BHe⁶⁺ at a bond length of 0.8, lowest π state: a two-sided bound from Temple's inequality, and the terms that raise the lower bound

An electron moves around two fixed nuclei on the z axis: A, of charge 5, at z = −0.4, and B, of charge 2, at z = 0.4. The boron nucleus is A, not B. The electron's distances are a from A and b from B. E is the lowest level with angular momentum 1 about the z axis. In atomic units, without the constant Coulomb energy between A and B,
  H = −∇²/2 + V, with V = −5/a − 2/b.
The task is to bound E from both sides, without a basis set. Proved bounds are rounded outwards at each step, starting from unrounded values. The window and the final percentages come from the printed energies, and a number after “at most” is rounded up.

The configurations are |a − b| ≤ 0.8 ≤ a + b. Let c = (a² + b² − 0.64)/(2ab), the cosine of the angle between the directions to A and B. The lowest state is unique and has no nodes beyond those that its symmetry forces, so it is χ times a function of a and b, where χ = x + iy. As ∇²χ = 0, ∇²(χf) = χΔf, where Δf = ∇²f + 2∇χ·∇f/χ. Then
  |∇a|² = 1, |∇b|² = 1, ∇a·∇b = c, Δa = 4/a, Δb = 4/b.

Let E₁ be the next level among states of this form, or the start of their continuum if there is none. On these states (H − E)(H − E₁) ≥ 0, as no level lies between. For a trial state with mean ⟨H⟩ < E₁ and variance σ² = ⟨H²⟩ − ⟨H⟩², that gives
  ⟨H⟩ − σ²/(E₁ − ⟨H⟩) ≤ E ≤ ⟨H⟩ (Temple's inequality).
E₁ may be replaced by a proved lower bound that is still above ⟨H⟩, but not by a variational estimate, which is too high. So first bound E₁ from below.

Give the nuclei shares κ₁ and κ₂ of the kinetic energy, with κ₁ + κ₂ = 1. The two parts are hydrogen-like, with levels −25/(2κ₁n²) and −2/(κ₂n²) for n ≥ 2. At the best split, these add up to −(5/n₁ + 2/n₂)²/2. By Weyl's inequality, n₁ = n₂ = 2 bounds the lowest level, and n₁ = 3, n₂ = 2 the second. This proves E₁ ≥ −32/9 ≥ −3.56.

That argument ignores how much the two nuclei's lowest orbitals overlap. The Birman–Schwinger principle uses it. Let T = (k² − ∇²)/2. The eigenvalues of T⁻¹(1/a) are 1/(kn) for n ≥ 2, and the largest belongs to the Sturmian χ exp(−ka). So in the inner product ⟨f|T|g⟩,
  kT⁻¹(5/a + 2/b) ≤ 7/3 + (5Π₁ + 2Π₂)/6,
where Π₁ and Π₂ project on the two nuclei's Sturmians. Their overlap is O = (1 + w + w²/3) exp(−w), with w = 0.8k, so the second largest eigenvalue of 5Π₁ + 2Π₂ is Λ = 3.5 − √(2.25 + 10O²). At most one level lies below −k²/2 if 7/3 + Λ/6 ≤ k. Iterate, working from unrounded values and rounding k up:
  k | O | Λ | 7/3 + Λ/6
  2.67 | 0.5501 | 1.2030 | 2.5338
  2.54 | 0.5778 | 1.1360 | 2.5227
  2.53 | 0.5800 | 1.1307 | 2.5218
The condition holds at k = 2.53, which proves E₁ ≥ −3.21.

The better of these is E₁ ≥ −3.21. Now take ψ = χP exp(−S). For any function g,
  H(χg exp(−S)) = χ(Wg + ∇S·∇g − Δg/2) exp(−S), with W = V + ΔS/2 − |∇S|²/2.
The variance is the mean square of Hψ/ψ − ⟨H⟩, the deviation of the local energy. Each round shows how much of it lies in a few regions, but chooses its term by scanning a fixed list of 16 terms for P and 3 for S, with S limited to three terms in all. A constant in a denominator is tried at two values, and the better is used. Terms are ranked by the lower bound that they give. The best term, one of the next four, the one with the lowest ⟨H⟩ and a few drawn at random are shortlisted and optimized more thoroughly, and the best of them is kept. A large variational calculation, which is no part of the proof, is done first to set the regions and the constants, to measure gains and to judge when to stop.
The tables below are only computed. Those of the shortlists use unrounded values, and leave out near-ties with the best. For each state that is kept, P is optimized again after S is rounded, and ⟨H⟩ and σ² are enclosed by quadrature with rigorous error bounds.

Start with S = 2.4a + 0.57b and P = 1. The local energy is
  W = −0.2/a − 0.86/b − 3.04245 − 1.368c,
so its mean and variance follow from those of its terms, which are shown rounded:
  term | mean | covariances with the terms so far
  1/a | 1.37912 | 0.58414
  1/b | 1.03918 | 0.10410, 0.19859
  c | 0.62848 | −0.13119, −0.10086, 0.087305
Then ⟨H⟩ ≈ −5.07173 and σ² ≤ 0.0604. Temple's correction is at most 0.0604/1.86 ≤ 0.0325, which proves −5.1043 ≤ E ≤ −5.0717.

Round 1. Of four regions, which may overlap, those with the most variance are:
  region | probability | share of σ² | mean deviation there
  a < 0.4 | 7% | 19% | −0.05
  b < 0.5 | 3% | 49% | −0.56
  c < 0.1 | 7% | 24% | 0.16
With S = αa + βb, some shortlisted terms for P have these values of ∇S·∇g − Δg/2:
  g = 1/(1 + a + b): 2/(a(1 + a + b)²) + 2/(b(1 + a + b)²) − α(1 + c)/(1 + a + b)² − β(1 + c)/(1 + a + b)² − 2(1 + c)/(1 + a + b)³
  g = b: −2/b + β + αc
  g = 1/(a + b): 2/(a(a + b)²) + 2/(b(a + b)²) − α(1 + c)/(a + b)² − β(1 + c)/(a + b)² − 2(1 + c)/(a + b)³
  g = b(a − b)²: −2a²/b + 10a + 4b²/a − 14b − 2ac + 4bc + 2αab − 2αb² + βa² − 4βab + 3βb² + αa²c − 4αabc + 3αb²c + 2βabc − 2βb²c
  g = a: −2/a + α + βc
  g = (a − b)²: −4(a − b)/a + 4(a − b)/b + 2(c − 1) + 2α(1 − c)(a − b) + 2β(a − b)(c − 1)
With all the parameters optimized again for each shortlisted term:
  term | its coefficient | ⟨H⟩ | σ² | lower bound
  1/(1 + a + b) in P | −0.23 | −5.073091 | 0.0555 | −5.1029
  b in P | no gain (meaning under about 1% of what is left to gain)
  1/(a + b) in P | −0.043 | −5.072851 | 0.0562 | −5.1030
  b(a − b)² in P | 0.16 | −5.075870 | 0.0268 | −5.0903
  a in P | no gain
  (a − b)² in P | 0.18 | −5.076785 | 0.00817 | −5.08116
Keep (a − b)² in P. Rounded, S = 2.29a + 0.69b and P = 1 + 0.18(a − b)².
Then ⟨H⟩ ≈ −5.076984 and σ² ≤ 0.00784. Temple's correction is at most 0.00784/1.86 ≤ 0.00422, which proves −5.08121 ≤ E ≤ −5.07698.

Round 2. Of four regions, which may overlap, those with the most variance are:
  region | probability | share of σ² | mean deviation there
  b < 0.5 | 4% | 16% | 0.04
  a > 1.5 | 7% | 28% | 0.16
  c < 0.1 | 7% | 18% | 0.09
With S = αa + βb, some shortlisted terms for P have these values of ∇S·∇g − Δg/2:
  g = (a − b)⁶: −12(a − b)⁵/a + 12(a − b)⁵/b + 30(a − b)⁴(c − 1) + 6α(1 − c)(a − b)⁵ + 6β(a − b)⁵(c − 1)
  g = a²: −5 + 2αa + 2βac
With all the parameters optimized again for each shortlisted term:
  term | its coefficient | ⟨H⟩ | σ² | lower bound
  (a − b)⁶ in P | no gain
  a² in P | −0.053 | −5.077852 | 0.00347 | −5.07971
  1/(1 + a + b) in P | −0.30 | −5.078510 | 0.00102 | −5.07906
  b(a − b)² in P | −0.033 | −5.076718 | 0.00798 | −5.08099
Keep 1/(1 + a + b) in P. Rounded, S = 2.35a + 0.75b and P = 1 + 0.16(a − b)² − 0.3/(1 + a + b).
Then ⟨H⟩ ≈ −5.0785097 and σ² ≤ 0.00105. Temple's correction is at most 0.00105/1.86 ≤ 5.65×10⁻⁴, which proves −5.079075 ≤ E ≤ −5.078509.

Round 3. Of four regions, which may overlap, those with the most variance are:
  region | probability | share of σ² | mean deviation there
  a < 0.4 | 7% | 25% | −0.015
  b < 0.5 | 4% | 36% | 0.012
  c < 0.1 | 7% | 27% | −0.014
With S = αa + βb, some shortlisted terms for P have these values of ∇S·∇g − Δg/2:
  g = (a − b)³: −6(a − b)²/a + 6(a − b)²/b + 6(a − b)(c − 1) + 3α(1 − c)(a − b)² + 3β(a − b)²(c − 1)
  g = 1/(0.5 + b)²: 4/(b(0.5 + b)³) − 2β/(0.5 + b)³ − 2αc/(0.5 + b)³ − 3/(0.5 + b)⁴
  g = 1/(5 + a + b): 2/(a(5 + a + b)²) + 2/(b(5 + a + b)²) − α(1 + c)/(5 + a + b)² − β(1 + c)/(5 + a + b)² − 2(1 + c)/(5 + a + b)³
  g = (a + b)²: −4(a + b)/a − 4(a + b)/b − 2(1 + c) + 2α(1 + c)(a + b) + 2β(1 + c)(a + b)
With all the parameters optimized again for each shortlisted term:
  term | its coefficient | ⟨H⟩ | σ² | lower bound
  b(a − b)² in P | −0.026 | −5.0784747 | 8.18×10⁻⁴ | −5.078913
  (a − b)³ in P | 0.026 | −5.0785594 | 2.67×10⁻⁴ | −5.078702
  a² in P | −0.018 | −5.0785307 | 8.44×10⁻⁴ | −5.078982
  1/(0.5 + b)² in P | 0.0051 | −5.0785233 | 9.35×10⁻⁴ | −5.079024
  1/(5 + a + b) in P | no gain
  (a + b)² in P | −0.0044 | −5.0785440 | 8.95×10⁻⁴ | −5.079023
Keep (a − b)³ in P. Rounded, S = 2.36a + 0.74b and P = 1 + 0.167(a − b)² − 0.296/(1 + a + b) + 0.026(a − b)³.
Then ⟨H⟩ ≈ −5.0785544 and σ² ≤ 2.79×10⁻⁴. Temple's correction is at most 2.79×10⁻⁴/1.86 ≤ 1.50×10⁻⁴, which proves −5.078705 ≤ E ≤ −5.078554.

Round 4. Of four regions, which may overlap, those with the most variance are:
  region | probability | share of σ² | mean deviation there
  b < 0.5 | 4% | 24% | 0.003
  a > 1.5 | 7% | 25% | 0.027
  c < 0.1 | 7% | 22% | −0.009
With S = αa + βb, some shortlisted terms for P have these values of ∇S·∇g − Δg/2:
  g = 1/(0.5 + b)³: 6/(b(0.5 + b)⁴) − 3β/(0.5 + b)⁴ − 3αc/(0.5 + b)⁴ − 6/(0.5 + b)⁵
  g = ab: −2a/b − 2b/a − c + αb + βa + αac + βbc
  g = (a − b)⁴: −8(a − b)³/a + 8(a − b)³/b + 12(a − b)²(c − 1) + 4α(1 − c)(a − b)³ + 4β(a − b)³(c − 1)
With all the parameters optimized again for each shortlisted term:
  term | its coefficient | ⟨H⟩ | σ² | lower bound
  1/(0.5 + b)³ in P | no gain
  ab in P | −0.018 | −5.07858816 | 1.43×10⁻⁴ | −5.0786646
  1/(5 + a + b) in P | −0.66 | −5.07856747 | 2.47×10⁻⁴ | −5.078700
  (a − b)² in S | −0.16 | −5.07857280 | 9.62×10⁻⁵ | −5.0786243
  (a − b)⁴ in P | 0.015 | −5.07856128 | 1.76×10⁻⁴ | −5.0786556
Keep (a − b)² in S, although ab in P gives a lower ⟨H⟩. Rounded, S = 2.365a + 0.737b − 0.16(a − b)² and P = 1 + 0.024(a − b)² − 0.29/(1 + a + b) + 0.029(a − b)³.
Then ⟨H⟩ ≈ −5.07857400 and σ² ≤ 9.55×10⁻⁵. Temple's correction is at most 9.55×10⁻⁵/1.86 ≤ 5.14×10⁻⁵, which proves −5.0786254 ≤ E ≤ −5.0785739.
In one more round, the computed lower bound comes within the search's tolerance of the large calculation's E, and the search stops without proving it.

The window is 5.2×10⁻⁵ wide, at most 1.1×10⁻⁵ of the binding energy below the continuum for this symmetry at 0. The large variational calculation gives E ≈ −5.0785963 and E₁ ≤ −2.75 (computed). So 57% of the window lies below E, and a better bound on E₁ could cut Temple's correction by at most 20%.